Three lower bounds compared for a linear rotor in an axial field

(a) A linear rotor has H = L² + V with V = (1/4) cos θ, in units of its rotational constant. E₀ is its lowest energy with L_z = 2. Bound E₀ by a solvable potential, by a factorization and by Temple's inequality.
(b) As in (a), with V = (1/2) cos θ.
(c) As in (a), with V = 4 cos θ.

Bounds are rounded outwards (lower ones down, upper ones up), and energy variances are rounded up. Gaps, percentages and ratios of misses come from the rounded numbers as printed.

(a) Writing ψ = f(θ) sin²θ e^(2iϕ) turns H into −∇² + V on f, where ∇²f = f″ + 5f′ cot θ, with weight sin⁵θ, and V gains the constant 6. With c = cos θ ∈ [−1, 1] and the constant 6 included, V = c/4 + 6.

Without V, level n is n(n + 5). Since
  V − 23/4 = c/4 + 1/4 = (1/4)(c + 1) ≥ 0
min–max gives E₀ ≥ 23/4.

For real W(θ), integrating ‖f′ + Wf‖² by parts gives H = A†A + U, with A = d/dθ + W and U = V + div W − W², where div W = W′ + 5W cot θ. As A†A ≥ 0, E₀ ≥ inf U, and a number lies under U if the difference can be written with no negative term. With W = a sin θ, U = a²c² + (6a + 1/4)c + 6 − a², and inf U is largest near a = −0.0417. For W = −(1/24) sin θ,
  div W = −c/4 and W² = 1/576 − c²/576
  U = c²/576 + 3455/576
  U − 3455/576 = c²/576 ≥ 0
so E₀ ≥ 3455/576 > 5.998263.

Let E₁ be the next level in this sector. Without V, level n is n(n + 5). Since
  V − 23/4 = c/4 + 1/4 = (1/4)(c + 1) ≥ 0
min–max gives E₁ ≥ 6 + 23/4 = 47/4. If E₁ ≥ ρ, then (H − E₀)(H − ρ) ≥ 0, so a state of mean energy η < ρ and variance σ² gives Temple's bounds η − σ²/(ρ − η) ≤ E₀ ≤ η.

For f = 1 − c/20, (H − 6)f = −c²/80 − c/20. Averaging over the normalized measure, ⟨cⁿ⁺²⟩/⟨cⁿ⟩ = (n + 1)/(n + 7) and odd moments vanish, so ⟨c²⟩ = 1/7 and ⟨c⁴⟩ = 1/21. Then
  ‖f‖² = ⟨c²/400 − c/10 + 1⟩ = 1/2800 + 1 = 2801/2800
  (f, (H − 6)f) = ⟨c³/1600 − c²/100 − c/20⟩ = −1/700
  ‖(H − 6)f‖² = ⟨c⁴/6400 + c³/800 + c²/400⟩ = 1/134400 + 1/2800 = 7/19200
so η = 6 + (−1/700)/(2801/2800) = 16802/2801 and σ² = (7/19200)/(2801/2800) − (4/2801)² < 0.000363. Thus E₀ ≥ 16802/2801 − 0.000363/(47/4 − 16802/2801) > 5.998508.

So 5.998508 ≤ E₀ ≤ 5.998572, a gap of 0.0010% of the height above the bottom of the well (6.25). Numerically (uncertified) E₀ ≈ 5.9985121. On the same scale the lower bounds 5.750000, 5.998263 and 5.998508 miss it by 4.0%, 0.0040% and under 0.0001%, and the upper by 0.00096%.

(b) With c = cos θ ∈ [−1, 1] and the constant 6 included, V = c/2 + 6.

Without V, level n is n(n + 5). Since
  V − 11/2 = c/2 + 1/2 = (1/2)(c + 1) ≥ 0
min–max gives E₀ ≥ 11/2.

With W = a sin θ, U = a²c² + (6a + 1/2)c + 6 − a², and inf U is largest near a = −0.0833. For W = −(1/12) sin θ,
  div W = −c/2 and W² = 1/144 − c²/144
  U = c²/144 + 863/144
  U − 863/144 = c²/144 ≥ 0
so E₀ ≥ 863/144 > 5.9930555.

Without V, level n is n(n + 5). Since
  V − 11/2 = c/2 + 1/2 = (1/2)(c + 1) ≥ 0
min–max gives E₁ ≥ 6 + 11/2 = 23/2.

For f = 1 − c/12, (H − 6)f = −c²/24. Averaging over the normalized measure, ⟨cⁿ⁺²⟩/⟨cⁿ⟩ = (n + 1)/(n + 7) and odd moments vanish, so ⟨c²⟩ = 1/7 and ⟨c⁴⟩ = 1/21. Then
  ‖f‖² = ⟨c²/144 − c/6 + 1⟩ = 1/1008 + 1 = 1009/1008
  (f, (H − 6)f) = ⟨c³/288 − c²/24⟩ = −1/168
  ‖(H − 6)f‖² = ⟨c⁴/576⟩ = 1/12096
so η = 6 + (−1/168)/(1009/1008) = 6048/1009 and σ² = (1/12096)/(1009/1008) − (6/1009)² < 0.0000473. Thus E₀ ≥ 6048/1009 − 0.0000473/(23/2 − 6048/1009) > 5.9940449.

So 5.9940449 ≤ E₀ ≤ 5.9940536, a gap of 0.00013% of the height above the bottom of the well (6.49). Numerically (uncertified) E₀ ≈ 5.99405015. On the same scale the lower bounds 5.5000000, 5.9930555 and 5.9940449 miss it by 7.6%, 0.015% and under 0.0001%, and the upper by under 0.0001%.

(c) With c = cos θ ∈ [−1, 1] and the constant 6 included, V = 4c + 6.

Without V, level n is n(n + 5). Since
  V − 2 = 4c + 4 = 4(c + 1) ≥ 0
min–max gives E₀ ≥ 2.

With W = a sin θ, U = a²c² + (6a + 4)c + 6 − a², and inf U is largest near a = −0.639. For W = −(5/8) sin θ,
  div W = −15c/4 and W² = 25/64 − 25c²/64
  U = 25c²/64 + c/4 + 359/64
  U − 167/30 = 25c²/64 + c/4 + 41/960 = (25/64)(c + 8/25)² + 13/4800 ≥ 0
so E₀ ≥ 167/30 > 5.56666.

Without V, level n is n(n + 5). Since
  V − 2 = 4c + 4 = 4(c + 1) ≥ 0
min–max gives E₁ ≥ 6 + 2 = 8.

For f = 1 − 2c/3 + c²/6, (H − 6)f = 2c³/3 − c²/3 − 1/3. Averaging over the normalized measure, ⟨cⁿ⁺²⟩/⟨cⁿ⟩ = (n + 1)/(n + 7) and odd moments vanish, so ⟨c²⟩ = 1/7, ⟨c⁴⟩ = 1/21 and ⟨c⁶⟩ = 5/231. Then
  ‖f‖² = ⟨c⁴/36 − 2c³/9 + 7c²/9 − 4c/3 + 1⟩ = 1/756 + 1/9 + 1 = 841/756
  (f, (H − 6)f) = ⟨c⁵/9 − c⁴/2 + 8c³/9 − 7c²/18 + 2c/9 − 1/3⟩ = −1/42 − 1/18 − 1/3 = −26/63
  ‖(H − 6)f‖² = ⟨4c⁶/9 − 4c⁵/9 + c⁴/9 − 4c³/9 + 2c²/9 + 1/9⟩ = 20/2079 + 1/189 + 2/63 + 1/9 = 328/2079
so η = 6 + (−26/63)/(841/756) = 4734/841 and σ² = (328/2079)/(841/756) − (312/841)² < 0.0042. Thus E₀ ≥ 4734/841 − 0.0042/(8 − 4734/841) > 5.62724.

So 5.62724 ≤ E₀ ≤ 5.62902, a gap of 0.018% of the height above the bottom of the well (9.63). Numerically (uncertified) E₀ ≈ 5.628767. On the same scale the lower bounds 2.00000, 5.56666 and 5.62724 miss it by 38%, 0.64% and 0.016%, and the upper by 0.0026%. Here Temple's inequality comes 0.062107/0.001527 ≈ 41 times closer than the factorization.